Weighted clusters for the spin-1/2 XXZ model on a five-coordinated tetragonal net, J = (1, 1, 0.3), Δ = 0.5

Spins 1/2 sit on an infinite five-coordinated tetragonal net. Its 3D cell has four sites (A1 to A4), and A4(−1,0,−1) is A4 shifted by (−1,0,−1) cells. Each cell's ten bonds form three symmetry classes:
class 1, J₁ = 1: A1–A2, A1–A3, A2–A4(−1,0,−1), A3–A4 (making chains)
class 2, J₂ = 1: A1–A4(−1,0,0), A2–A3(0,1,0) (making dimers)
class 3, J₃ = 0.3: A1–A4(−1,1,0), A1–A4(0,1,1), A2–A3(1,1,0), A2–A3(0,1,−1) (making chains)
H = Σ J (SˣᵢSˣⱼ + SʸᵢSʸⱼ + Δ SᶻᵢSᶻⱼ) counts each bond once, with Δ = 0.5 and ħ = 1. Bound the ground-state energy per site, e.

Bounds are rounded outwards (lower ones down, upper ones up). Unless stated otherwise, gaps and percentages come from the printed numbers.

Let t₁, t₂, t₃ be the means of ⟨SˣSˣ + SʸSʸ⟩ over each class and z₁, z₂, z₃ those of ⟨SᶻSᶻ⟩ over each class. Then e = t₁ + 0.5 t₂ + 0.3 t₃ + 0.5 z₁ + 0.25 z₂ + 0.15 z₃. One bond splits by its total Sᶻ, with levels −0.625, 0.375, 0.125 in classes 1 and 2; −0.1875, 0.1125, 0.0375 in class 3. Term by term, e ≥ −(3/2) × 0.625 − 0.1875 = −1.1250.

Any state bounds e from above. These repeat a unit along the given cell vectors, perhaps with commuting or disjoint gates on top, so that interval arithmetic can evaluate them on the infinite lattice.
optimized unit | repeated by | e ≤
16 unentangled spins | (1,2,1) (1,0,1) (1,0,−1) | −0.3545
16 spins with 40 commuting gates exp(−iθSᶻSᶻ), one a bond, in local axes | (1,2,1) (1,0,1) (1,0,−1) | −0.4255
one 16-site cluster | (1,2,1) (1,0,1) (1,0,−1) | −0.4026
one 16-site cluster joined by four 4-site gates | (1,2,1) (1,1,−1) (1,0,1) | −0.4283

For Anderson's cluster bound, spread one cell's total couplings, 4 for t₁, 2 for t₂, 1.2 for t₃, 2 for z₁, 1 for z₂ and 0.6 for z₃, over the matching terms in a cluster, to make an operator W. Averaged over its symmetry copies, ⟨W⟩ = 4e in the ground state, so e ≥ λ/4 for its lowest eigenvalue λ. The weights can be tuned, and other terms added with weights that cancel over equivalent places, since neither changes that average. These are six of 50 clusters tried with tuned weights, each the best trade-off of bound and simplicity in its size range, except V, picked as a weaker contrast:
I, a pentagon with one of its 15 neighbours: A1, A2, A3(0,1,0), A2(0,0,1), A4(−1,0,0), A3
II, a pentagon with three of its 15 neighbours: A1, A2, A3(0,1,0), A2(0,0,1), A4(−1,0,0), A4(−1,1,0), A1(0,1,0), A3
III, a pentagon with four of its 15 neighbours: A1, A2, A3(0,1,0), A2(0,0,1), A4(−1,0,0), A4(−1,1,0), A1(0,1,0), A3, A4(0,1,0)
IV, a pentagon with seven of its 15 neighbours: A1, A2, A3(0,1,0), A2(0,0,1), A4(−1,0,0), A4(0,1,1), A3(0,1,1), A4(−1,1,0), A1(0,1,0), A3, A4(0,1,0), A4(−1,0,−1)
V, a hexagon with six of its 18 neighbours: A1, A4(−1,0,0), A1(0,−1,0), A4(0,0,1), A1(1,0,1), A4(0,1,1), A3, A2(0,0,1), A2(0,−1,0), A3(0,1,1), A3(0,0,1), A2(1,0,1)
VI, a pentagon with nine of its 15 neighbours: A1, A2, A3(0,1,0), A2(0,0,1), A4(−1,0,0), A4(0,1,1), A3(0,1,1), A4(−1,1,0), A1(0,1,0), A3, A4(0,1,0), A2(−1,0,0), A4(−1,0,−1), A3(−1,0,0)

The table has certified lower bounds on e, with the number of free weights in brackets. The gap is from a row's best bound to the best trial state's energy, relative to that energy's magnitude, 0.4283.
cluster | sites | bonds by class | equal weights | tuned weights | added pair terms | added four-site terms | gap | seconds
I | 6 | 3+2+1 | −0.6412 | −0.5866 (6) | −0.5836 (10) | −0.5836 (12) | 36% | 0.1
II | 8 | 4+3+2 | −0.5979 | −0.5453 (12) | −0.5240 (24) | not run | 22% | 0.3
III | 9 | 5+3+2 | −0.5888 | −0.5272 (14) | −0.5155 (34) | not run | 20% | 0.5
IV | 12 | 7+4+3 | −0.5994 | −0.5187 (22) | −0.4932 (72) | not run | 15% | 9
V | 12 | 6+4+4 | −0.6700 | −0.6610 (10) | −0.6607 (22) | not run | 54% | 2
VI | 14 | 8+4+4 | −0.5892 | −0.5145 (26) | not run | not run | 20% | 19
On IV, tuned weights close 47% of the gap from −0.5994 and added pair terms 15%. The 9 sites of III beat the 12 of V by 0.1452.

Number the sites of II from 1 to 8. Each row's terms share its weight evenly.
for | terms | equal weight | mean in a ground state of that W | tuned weight
t₁ | 1–2 | 1 | −0.155 | 1.95
t₁ | 1–8 | 1 | −0.449 | 1.15
t₁ | 3–7 | 1 | −0.238 | 0.48
t₁ | 4–5 | 1 | −0.480 | 0.42
t₂ | 1–5 | 2/3 | −0.077 | 0.8
t₂ | 2–3 | 2/3 | −0.384 | 0.85
t₂ | 6–7 | 2/3 | −0.426 | 0.35
t₃ | 1–6 | 0.6 | 0.007 | 0.77
t₃ | 3–4 | 0.6 | −0.081 | 0.43
z₁ | 1–2 | 0.5 | −0.064 | 0.74
z₁ | 1–8 | 0.5 | −0.216 | 1.28
z₁ | 3–7 | 0.5 | −0.085 | 0.07
z₁ | 4–5 | 0.5 | −0.234 | −0.09
z₂ | 1–5 | 1/3 | −0.022 | 0.9
z₂ | 2–3 | 1/3 | −0.170 | 0.12
z₂ | 6–7 | 1/3 | −0.195 | −0.02
z₃ | 1–6 | 0.3 | 0.005 | 0.63
z₃ | 3–4 | 0.3 | −0.019 | −0.03
Equal weights let t₁ be −0.480 on 4–5 but −0.155 on the equivalent 1–2. Tuning gives these two terms the weights 0.42 and 2.0, and both means become −0.313 in a mixture of the tuned W's lowest states. For total Sᶻ = 0, 1, 2, 3, 4, W's lowest levels are −2.1814, −2.1807, −2.0960, −1.6524, 0.9000. With these rounded weights, interval Cholesky factorization proves W ≥ −2.1815, so e ≥ −0.5454. The table's −0.5453 comes from a separate certificate, with the weights tuned to seven decimals.

That optimum still tells apart operators that the lattice makes equivalent. Added terms equalize the sets (a), (b) and (c) in turn, each the best of up to four tried, using seven of the twelve further free weights.
set | added terms | mean just before its turn | weight
(a) | SˣSˣ + SʸSʸ on 1–3 | 0.072 | −0.52
(a) | SˣSˣ + SʸSʸ on 1–4 | 0.084 | −0.03
(a) | SˣSˣ + SʸSʸ on 3–6 | 0.041 | −0.34
(a) | SˣSˣ + SʸSʸ on 5–8 | 0.159 | 0.89
(b) | SˣSˣ + SʸSʸ on 2–6 | 0.119 | 0.31
(b) | SˣSˣ + SʸSʸ on 3–5 | 0.042 | −0.31
(c) | Sᶻ₁Sᶻ₃ | 0.012 | −0.21
(c) | Sᶻ₁Sᶻ₄ | 0.031 | 0.23
(c) | Sᶻ₃Sᶻ₆ | −0.004 | −0.22
(c) | Sᶻ₅Sᶻ₈ | 0.048 | 0.2
The 18 earlier weights are now 1.77, 2.13, 0.1, 0, 1.61, 0.33, 0.06, 1.16, 0.04, 1.12, 0.64, 0.07, 0.17, 1.07, −0.08, 0.01, 0.56, 0.04. With this rounding, W ≥ −2.1060, so e ≥ −0.5265, a gain of 0.0189. With unrounded weights, the three steps bring 71%, 18% and 11% of the gain. The table's −0.5240 comes from a separate certificate, with all 24 free weights tuned to seven decimals.

The best lower bound is the table's entry for IV with added pair terms, whose certificate isn't printed. So −0.4932 ≤ e ≤ −0.4283, which is 0.0738 to 0.1387 below the unentangled state's −0.3545. Diagonalizing 16 sites with periods (2,1,1) (1,−1,1) (0,1,1) gives an uncertified −0.4435.
uncertified mean | optimum of cluster IV | best trial state | difference × coefficient in e
t₁ | −0.3038 | −0.2798 | 0.0240
t₂ | −0.1360 | −0.1429 | −0.0035
t₃ | −0.1536 | −0.0633 | 0.0271
z₁ | −0.1162 | −0.0906 | 0.0128
z₂ | −0.0520 | −0.0497 | 0.0006
z₃ | −0.0282 | −0.0024 | 0.0039
The last column adds up to 0.0649, which is cluster IV's gap.

Retuning cluster IV, without added terms, at other values of Δ gives these bounds, beside some of its uncertified means:
Δ | e ≥ | z₁ | z₂ | z₃
−0.1 | −0.4376 | −0.09 | −0.04 | −0.02
0.1 | −0.4620 | −0.10 | −0.05 | −0.02
0.3 | −0.4890 | −0.11 | −0.06 | −0.02
0.7 | −0.5517 | −0.12 | −0.08 | −0.04
0.9 | −0.5885 | −0.13 | −0.09 | −0.05
1.3 | −0.6725 | −0.15 | −0.10 | −0.07
Used as a trial state at another Δ, the original ground state has energy e + (z₁ + 0.5 z₂ + 0.3 z₃)(Δ − 0.5), which can't be below that row's bound. Since e ≤ −0.4283, Δ = 1.3 gives z₁ + 0.5 z₂ + 0.3 z₃ ≥ (−0.6725 + 0.4283)/0.8 ≥ −0.306 and Δ = −0.1 gives z₁ + 0.5 z₂ + 0.3 z₃ ≤ (−0.4376 + 0.4283)/(−0.6) ≤ 0.016.